He₂³⁺ at a bond length of 15, lowest δu state: a moment bootstrap for the energy, and which identities to add

An electron moves around two fixed nuclei on the z axis: A, of charge 2, at z = −7.5, and B, of charge 2, at z = 7.5. Its distances are a from A and b from B. E is the lowest level with angular momentum 2 about the z axis that is odd in z. In atomic units, without the constant Coulomb energy between A and B,
  H = −∇²/2 + V, with V = −2/a − 2/b.
A large variational calculation gives E ≈ −0.351566 (computed), and the continuum for this symmetry starts at 0. The task is to prove a lower bound without a basis set.

Use the prolate spheroidal coordinates λ = (a + b)/15 and μ = (a − b)/15, and let p = λ² − μ², so that λ ≥ 1, −1 ≤ μ ≤ 1 and V = −8λ/(15p). The lowest state is unique and has no nodes beyond those that its symmetry forces, so it is χ times a function of λ and μ that is even in μ, where χ = (x + iy)²z. As ∇²χ = 0, ∇²(χf) = χΔf, where Δf = ∇²f + 2∇χ·∇f/χ. Then
  |∇λ|² = 4(λ² − 1)/(225p), |∇μ|² = 4(1 − μ²)/(225p), ∇λ·∇μ = 0, Δλ = 32λ/(225p) − 8/(225λp), Δμ = 8/(225μp) − 32μ/(225p).

Let ψ be the lowest state, ⟨X⟩ the mean of X with weight |ψ|², and g = ∇ ln(ψ/χ). For any function f, ⟨f(H − E)⟩ = 0, which after integrating by parts reads
  ⟨f|g|²/2 + f(V − E) − Δf/4⟩ = 0.
For any vector field Y, integrating by parts gives
  ⟨Y·g + div Y/2⟩ = 0,
where div includes the weight |χ|², so that div(h∇v) = ∇h·∇v + hΔv. Here Y and ∇f must stay bounded near the charges, have no jumps, and grow at most like a power, so that no boundary term is left. The bootstrap keeps a few of these identities, forgets that they come from a wave function, and allows any probability distribution of the configuration and of g that satisfies them. The bound is the lowest energy of any allowed distribution. An identity that this distribution already satisfies can't improve it alone. One that it violates may not either, if other distributions tie with it. To prove a bound, add the identities with multipliers, so that f and Y become sums. Completing the square in g gives
  ⟨f(V − E) − Δf/4 + div Y/2 − |Y|²/(2f)⟩ ≤ 0, provided that f ≥ 0.
So if the function in these brackets is nowhere negative with E₀ in place of E, then (E − E₀)⟨f⟩ ≥ 0, and E ≥ E₀. “Proved” means that this was verified rigorously for all configurations by Bernstein subdivision. Proved bounds are rounded down, and the gaps and their percentages come from the bounds and E as printed. Limits are for ε → 0⁺, and a vanishing probability can still add to a mean that is large there. The distributions are rounded, so they meet even the kept identities only to within about 3% of their terms.

Each round scans a list of 26 simple identities for single additions, taking each f with its matching Y. It also looks for groups, by adding all the identities up to some degree and, if they gain, dropping the least useful in turn. It sets aside additions that gain too little, are numerically doubtful, or would bring more than 6 new identities or 17 in all. Of the rest it keeps the one with the largest estimate of ln(old gap/new gap)/(n + 1), even if another has a better bound. Here n is the number of identities added, and the gap is to the computed E. Any other additions shown are picked afterwards, and only if their bounds are worse and don't nearly tie. The tests on the distributions also come afterwards, and play no part in the choice.

Start with (1) and (2):
  (1) f = 1: ⟨|g|²⟩/2 − 8⟨λ/p⟩/15 − E = 0.
  (2) Y = ∇λ: ⟨∇λ·g⟩ + 16⟨λ/p⟩/225 − 4⟨1/(λp)⟩/225 = 0.
With f = 1 and Y = 10∇λ, E ≥ −0.89 is proved, which leaves a gap of 0.54 to the computed E.
The allowed distribution with the lowest energy is about this one (computed), which no wave function has:
  probability 1 at λ = 1/ε + 1, μ = 0 (far away, in the midplane), with g = −10∇λ
  probability 6.7ε at λ = 1 + ε, μ = 1 (at B), with g = −10∇λ

Round 1. Some of the candidate identities, tested on this distribution with E = −0.89:
  (3) f = λ²: ⟨λ²|g|²⟩/2 + 2⟨1/p⟩/75 − 2⟨λ²/p⟩/25 − 8⟨λ³/p⟩/15 − E⟨λ²⟩ = 0.
    Here the left side tends to +∞.
  (4) Y = λ²∇λ: ⟨λ²∇λ·g⟩ + 4⟨λ³/p⟩/45 − 8⟨λ/p⟩/225 = 0.
    Here the left side tends to −∞.
  (5) Y = μ∇μ: ⟨μ∇μ·g⟩ + 2⟨1/p⟩/75 − 2⟨μ²/p⟩/25 = 0.
    Here the left side is 0 + 0.089 − 0.268 ≈ −0.179.
  (6) f = λ: ⟨λ|g|²⟩/2 + 2⟨1/(λp)⟩/225 − 8⟨λ/p⟩/225 − 8⟨λ²/p⟩/15 − E⟨λ⟩ = 0.
    Here the left side tends to +∞.
  (7) Y = λ∇λ: ⟨λ∇λ·g⟩ + 2⟨λ²/p⟩/25 − 2⟨1/p⟩/75 = 0.
    Here the left side tends to −∞.
  (8) Y = λμ∇μ: ⟨λμ∇μ·g⟩ + 2⟨λ/p⟩/75 − 2⟨λμ²/p⟩/25 = 0.
    Here the left side is 0 + 0.089 − 0.268 ≈ −0.179.
Adding identities to those kept so far would give (computed):
  (3) and (4): E ≥ −0.75
  (5): E ≥ −0.36
  (6) and (7): E ≥ −0.74
  (8): E ≥ −0.38
Keep (5). With f = 1 and Y = 6.293∇λ − 4.3μ∇μ, E ≥ −0.3642 is proved, which leaves a gap of 0.013.
The allowed distribution with the lowest energy is about this one (computed), which no wave function has:
  probability 0.6 at λ = 3.04, μ = 0.76 (17 from B), with g = −6.29∇λ + 3.27∇μ
  probability 0.4 at λ = 1, μ = 0.75 (between A and B, 1.9 from B), with g = −6.29∇λ + 3.23∇μ

Round 2. Some of the candidate identities, tested on this distribution with E = −0.3642:
  (6) as above.
    Here the left side is 0.656 + 0.008 − 0.040 − 0.829 + 0.810 ≈ 0.605.
  (3) as above.
    Here the left side is 1.92 + 0.03 − 0.12 − 1.53 + 2.17 ≈ 2.47.
  (4) as above.
    Here the left side is −0.590 + 0.254 − 0.040 ≈ −0.376.
Adding identities to those kept so far would give (computed):
  (6): E ≥ −0.3583
  (3) and (4): E ≥ −0.3585
Keep (6). With f = 1 + 0.04λ and Y = 6.62∇λ − 4.4μ∇μ, E ≥ −0.3584 is proved, which leaves a gap of 0.0068.
The allowed distribution with the lowest energy is about this one (computed), which no wave function has:
  probability 0.89 at λ = 1.407, μ = 0.75 (4.9 from B), with g = −6.27∇λ + 3.12∇μ
  probability 0.11 at λ = 1, μ = 0.74 (between A and B, 2.0 from B), with g = −6.37∇λ + 3.13∇μ

Round 3. Some of the candidate identities, tested on this distribution with E = −0.3584:
  (3) as above.
    Here the left side is 0.48 + 0.02 − 0.12 − 1.06 + 0.67 ≈ −0.01.
  (4) as above.
    Here the left side is −0.136 + 0.177 − 0.040 ≈ 0.001.
  (7) as above.
    Here the left side is −0.096 + 0.119 − 0.023 ≈ 0.000.
  (9) Y = μ³∇μ: ⟨μ³∇μ·g⟩ + 2⟨μ²/p⟩/45 − 22⟨μ⁴/p⟩/225 = 0.
    Here the left side is 0.0089 + 0.0216 − 0.0266 ≈ 0.0039.
Adding identities to those kept so far would give (computed):
  (3) and (4): no gain (meaning under about 1% of what is left to gain)
  (7): no gain
  (9): E ≥ −0.3539
Keep (9). With f = 1 + 0.04λ and Y = 6.563∇λ + (1.3μ³ − 5.243μ)∇μ, E ≥ −0.354 is proved, which leaves a gap of 0.0024.
The allowed distribution with the lowest energy is about this one (computed), which no wave function has:
  probability 0.69 at λ = 1.4, μ = 0.7 (5.3 from B), with g = −6.21∇λ + 3.05∇μ
  probability 0.16 at λ = 1, μ = 0.66 (between A and B, 2.6 from B), with g = −6.31∇λ + 2.97∇μ
  probability 0.15 at λ = 1.52, μ = 1 (on the axis, 3.9 from B), with g = −6.19∇λ + 3.72∇μ

Round 4. Some of the candidate identities, tested on this distribution with E = −0.354:
  (3) as above.
    Here the left side is 0.47 + 0.02 − 0.12 − 1.05 + 0.66 ≈ −0.02.
  (4) as above.
    Here the left side is −0.136 + 0.175 − 0.040 ≈ −0.001.
  (10) Y = μ⁵∇μ: ⟨μ⁵∇μ·g⟩ + 14⟨μ⁴/p⟩/225 − 26⟨μ⁶/p⟩/225 = 0.
    Here the left side is 0.0032 + 0.0175 − 0.0223 ≈ −0.0016.
  (8) as above.
    Here the left side is 0.0183 + 0.0297 − 0.0496 ≈ −0.0016.
  (7) as above.
    Here the left side is −0.095 + 0.117 − 0.023 ≈ −0.001.
Adding identities to those kept so far would give (computed):
  (3) and (4): no gain
  (10): E ≥ −0.35282
  (8): E ≥ −0.35368
  (7): E ≥ −0.35377
Keep (10). With f = 1 + 0.05λ and Y = 6.626∇λ + (−5.78μ + 2.64μ³ − 0.9μ⁵)∇μ, E ≥ −0.35287 is proved, which leaves a gap of 0.0013.
The allowed distribution with the lowest energy is about this one (computed), which no wave function has:
  probability 0.61 at λ = 1.463, μ = 0.86 (4.5 from B), with g = −6.17∇λ + 3.46∇μ
  probability 0.21 at λ = 1, μ = 0.55 (between A and B, 3.4 from B), with g = −6.31∇λ + 2.65∇μ
  probability 0.18 at λ = 1.384, μ = 0.65 (5.5 from B), with g = −6.2∇λ + 2.93∇μ

Round 5. Some of the candidate identities, tested on this distribution with E = −0.35287:
  (11) Y = μ²∇λ: ⟨μ²∇λ·g⟩ + 16⟨λμ²/p⟩/225 − 4⟨μ²/(λp)⟩/225 = 0.
    Here the left side is −0.0454 + 0.0450 − 0.0062 ≈ −0.0066.
Adding identities to those kept so far would give (computed):
  (11): E ≥ −0.35238
Keep (11). With f = 1 + 0.04λ and Y = (6.583 − 0.09μ²)∇λ + (−5.754μ + 2.78μ³ − μ⁵)∇μ, E ≥ −0.35241 is proved, which leaves a gap of 0.00084.
The allowed distribution with the lowest energy is about this one (computed), which no wave function has:
  probability 0.48 at λ = 1.427, μ = 0.56 (6.5 from B), with g = −6.2∇λ + 2.64∇μ
  probability 0.4 at λ = 1.399, μ = 0.86 (4.0 from B), with g = −6.17∇λ + 3.46∇μ
  probability 0.087 at λ = 1, μ = 0.59 (between A and B, 3.1 from B), with g = −6.3∇λ + 2.78∇μ
  probability 0.033 at λ = 1, μ = 0.84 (between A and B, 1.2 from B), with g = −6.27∇λ + 3.47∇μ

Round 6. Some of the candidate identities, tested on this distribution with E = −0.35241:
  (12) f = μ²: ⟨μ²|g|²⟩/2 − 2⟨1/p⟩/75 + 2⟨μ²/p⟩/25 − 8⟨λμ²/p⟩/15 − E⟨μ²⟩ = 0.
    Here the left side is 0.125 − 0.023 + 0.036 − 0.315 + 0.176 ≈ −0.001.
  (3) as above.
    Here the left side is 0.46 + 0.02 − 0.12 − 1.04 + 0.66 ≈ −0.02.
  (13) f = λμ²: ⟨λμ²|g|²⟩/2 − 2⟨λ/p⟩/75 + 2⟨μ²/(λp)⟩/225 + 2⟨λμ²/p⟩/45 − 8⟨λ²μ²/p⟩/15 − E⟨λμ²⟩ = 0.
    Here the left side is 0.174 − 0.029 + 0.003 + 0.026 − 0.415 + 0.240 ≈ −0.001.
  (14) f = λ³: ⟨λ³|g|²⟩/2 + 4⟨λ/p⟩/75 − 2⟨λ³/p⟩/15 − 8⟨λ⁴/p⟩/15 − E⟨λ³⟩ = 0.
    Here the left side is 0.65 + 0.06 − 0.26 − 1.42 + 0.92 ≈ −0.05.
  (15) f = μ⁴: ⟨μ⁴|g|²⟩/2 − 4⟨μ²/p⟩/45 + 44⟨μ⁴/p⟩/225 − 8⟨λμ⁴/p⟩/15 − E⟨μ⁴⟩ = 0.
    Here the left side is 0.077 − 0.041 + 0.055 − 0.193 + 0.103 ≈ 0.001.
  (7) as above.
    Here the left side is −0.094 + 0.116 − 0.023 ≈ −0.001.
  (16) Y = μ⁴∇λ: ⟨μ⁴∇λ·g⟩ + 16⟨λμ⁴/p⟩/225 − 4⟨μ⁴/(λp)⟩/225 = 0.
    Here the left side is −0.0220 + 0.0258 − 0.0039 ≈ −0.0001.
  (4) as above.
    Here the left side is −0.132 + 0.174 − 0.039 ≈ 0.003.
Adding identities to those kept so far would give (computed):
  (12): E ≥ −0.35237
  (7): no gain
  (3), (12), (13), (14), (15) and (16): E ≥ −0.35169
  (3) and (4): no gain
Keep (3), (12), (13), (14), (15) and (16). Leaving one of them out would give, for example (computed):
  (3), (12), (13), (14) and (15) alone: E ≥ −0.35182
  (3), (12), (13), (14) and (16) alone: E ≥ −0.35182
With f = 1 + 0.5854λ − 0.316λ² + 0.87μ² + 0.06λ³ − 0.02λμ² − 0.699μ⁴ and Y = (8.5005 + 5.087μ² − 4.3μ⁴)∇λ + (−6.8717μ − 0.785μ³ + 1.49μ⁵)∇μ, E ≥ −0.351692 is proved, which leaves a gap of 0.00013.
The allowed distribution with the lowest energy is left out, because once rounded it would make an addition that gains look useless.

Round 7. Some of the candidate identities:
  (17) f = λ²μ²: ⟨λ²μ²|g|²⟩/2 − 2⟨λ²/p⟩/75 + 2⟨μ²/p⟩/75 − 8⟨λ³μ²/p⟩/15 − E⟨λ²μ²⟩ = 0.
  (18) f = μ⁶: ⟨μ⁶|g|²⟩/2 − 14⟨μ⁴/p⟩/75 + 26⟨μ⁶/p⟩/75 − 8⟨λμ⁶/p⟩/15 − E⟨μ⁶⟩ = 0.
  (19) Y = μ⁶∇λ: ⟨μ⁶∇λ·g⟩ + 16⟨λμ⁶/p⟩/225 − 4⟨μ⁶/(λp)⟩/225 = 0.
Adding identities to those kept so far would give (computed):
  (7): E ≥ −0.351682
  (8): E ≥ −0.351674
  (17), (18) and (19): E ≥ −0.351635
  (4): E ≥ −0.351685
Keep (17), (18) and (19). Leaving one of them out would give, for example (computed):
  (17) and (18) alone: E ≥ −0.351670
  (17) and (19) alone: E ≥ −0.351670
With f = 1 + 0.50414λ − 0.259λ² + 0.43μ² + 0.046λ³ − 0.094λμ² + 0.025λ²μ² − 0.447μ⁴ + 0.173μ⁶ and Y = (8.24047 + 2.0675μ² − 2.8μ⁴ + 1.1μ⁶)∇λ + (−7.1179μ + 2.11μ³ − 0.22μ⁵)∇μ, E ≥ −0.351638 is proved, which leaves a gap of 0.000072.
One more round was tried, but did not end in a better proved bound.

With 16 identities, the gap is 0.013% of the first one, and 0.020% of the binding energy.